Sturm sequences for eight atoms in a Kerr cavity with six excitations

A boson a and a spin 4 have H = Ua†²a² + δa†a + g(a†S⁻ + aS⁺), with a†a + Sᶻ = 2. Enclose the two lowest levels E₀ and E₁ for
  (a) U = −1, δ = 4, g = 1
  (b) U = −1, δ = −1, g = 3
  (c) U = 3, δ = −3, g = 1
  (d) U = 1, δ = 1, g = 3

Bounds are rounded outwards (lower ones down, upper ones up), and square roots are rounded up. Percentages come from the rounded numbers as printed, and are rounded up.

(a) In the states with k photons, for k = 0 to 6, H is tridiagonal, and the squared element from k to k + 1 is cₖ = g²(k + 1)(6 − k)(k + 3). The diagonal is d = (0, 4, 6, 6, 4, 0, −6), and c = (18, 40, 60, 72, 70, 48). With √c ≤ (4.3, 6.4, 7.8, 8.5, 8.4, 7), Gershgorin gives E₀ ≥ −15.4. Gaussian elimination writes H − E as a sum of squares, weighted by the pivots q₀ = d₀ − E and qₖ₊₁ = dₖ₊₁ − E − cₖ/qₖ. By Sylvester's law of inertia, as many are negative as there are levels below E. They are exact fractions, shown rounded:
E | pivots (rounded) | levels below E
−12.9 | 12.90, 15.50, 16.32, 15.22, 12.17, 7.15, 0.19 | 0
−12.8 | 12.80, 15.39, 16.20, 15.10, 12.03, 6.98, −0.08 | 1
−7 | 7.00, 8.43, 8.25, 5.73, −1.56, 51.78, 0.07 | 1
−6.9 | 6.90, 8.29, 8.08, 5.47, −2.26, 37.85, −0.37 | 2
So −12.9 < E₀ < −12.8 and −7 < E₁ < −6.9. E₁ − E₀ is 5.9 to within 1.7%.

(b) The diagonal is d = (0, −1, −4, −9, −16, −25, −36), and c = (162, 360, 540, 648, 630, 432). With √c ≤ (12.8, 19, 23.3, 25.5, 25.1, 20.8), Gershgorin gives E₀ ≥ −70.9.
E | pivots (rounded) | levels below E
−62.1 | 62.10, 58.49, 51.95, 42.70, 30.93, 16.73, 0.28 | 0
−62 | 62.00, 58.39, 51.83, 42.58, 30.78, 16.53, −0.13 | 1
−43 | 43.00, 38.23, 29.58, 15.75, −14.15, 62.52, 0.09 | 1
−42.9 | 42.90, 38.12, 29.46, 15.57, −14.72, 60.69, −0.22 | 2
So −62.1 < E₀ < −62 and −43 < E₁ < −42.9. E₁ − E₀ is 19.1 to within 0.6%.

(c) The diagonal is d = (0, −3, 0, 9, 24, 45, 72), and c = (18, 40, 60, 72, 70, 48). With √c ≤ (4.3, 6.4, 7.8, 8.5, 8.4, 7), Gershgorin gives E₀ ≥ −14.2.
E | pivots (rounded) | levels below E
−10.5 | 10.50, 5.79, 3.59, 2.77, 8.51, 47.27, 81.48 | 0
−10.4 | 10.40, 5.67, 3.34, 1.46, −14.94, 60.09, 81.60 | 1
−2.4 | 2.40, −8.10, 7.34, 3.22, 4.07, 30.18, 72.81 | 1
−2.3 | 2.30, −8.53, 6.99, 2.72, −0.19, 418.08, 74.19 | 2
So −10.5 < E₀ < −10.4 and −2.4 < E₁ < −2.3. E₁ − E₀ is 8.1 to within 1.3%.

(d) The diagonal is d = (0, 1, 4, 9, 16, 25, 36), and c = (162, 360, 540, 648, 630, 432). With √c ≤ (12.8, 19, 23.3, 25.5, 25.1, 20.8), Gershgorin gives E₀ ≥ −39.8.
E | pivots (rounded) | levels below E
−32.2 | 32.20, 28.17, 23.42, 18.14, 12.48, 6.73, 4.03 | 0
−32.1 | 32.10, 28.05, 23.27, 17.89, 11.88, 4.08, −37.87 | 1
−16.7 | 16.70, 8.00, −24.30, 47.92, 19.18, 8.85, 3.88 | 1
−16.6 | 16.60, 7.84, −25.31, 46.93, 18.79, 8.08, −0.88 | 2
So −32.2 < E₀ < −32.1 and −16.7 < E₁ < −16.6. E₁ − E₀ is 15.5 to within 0.7%.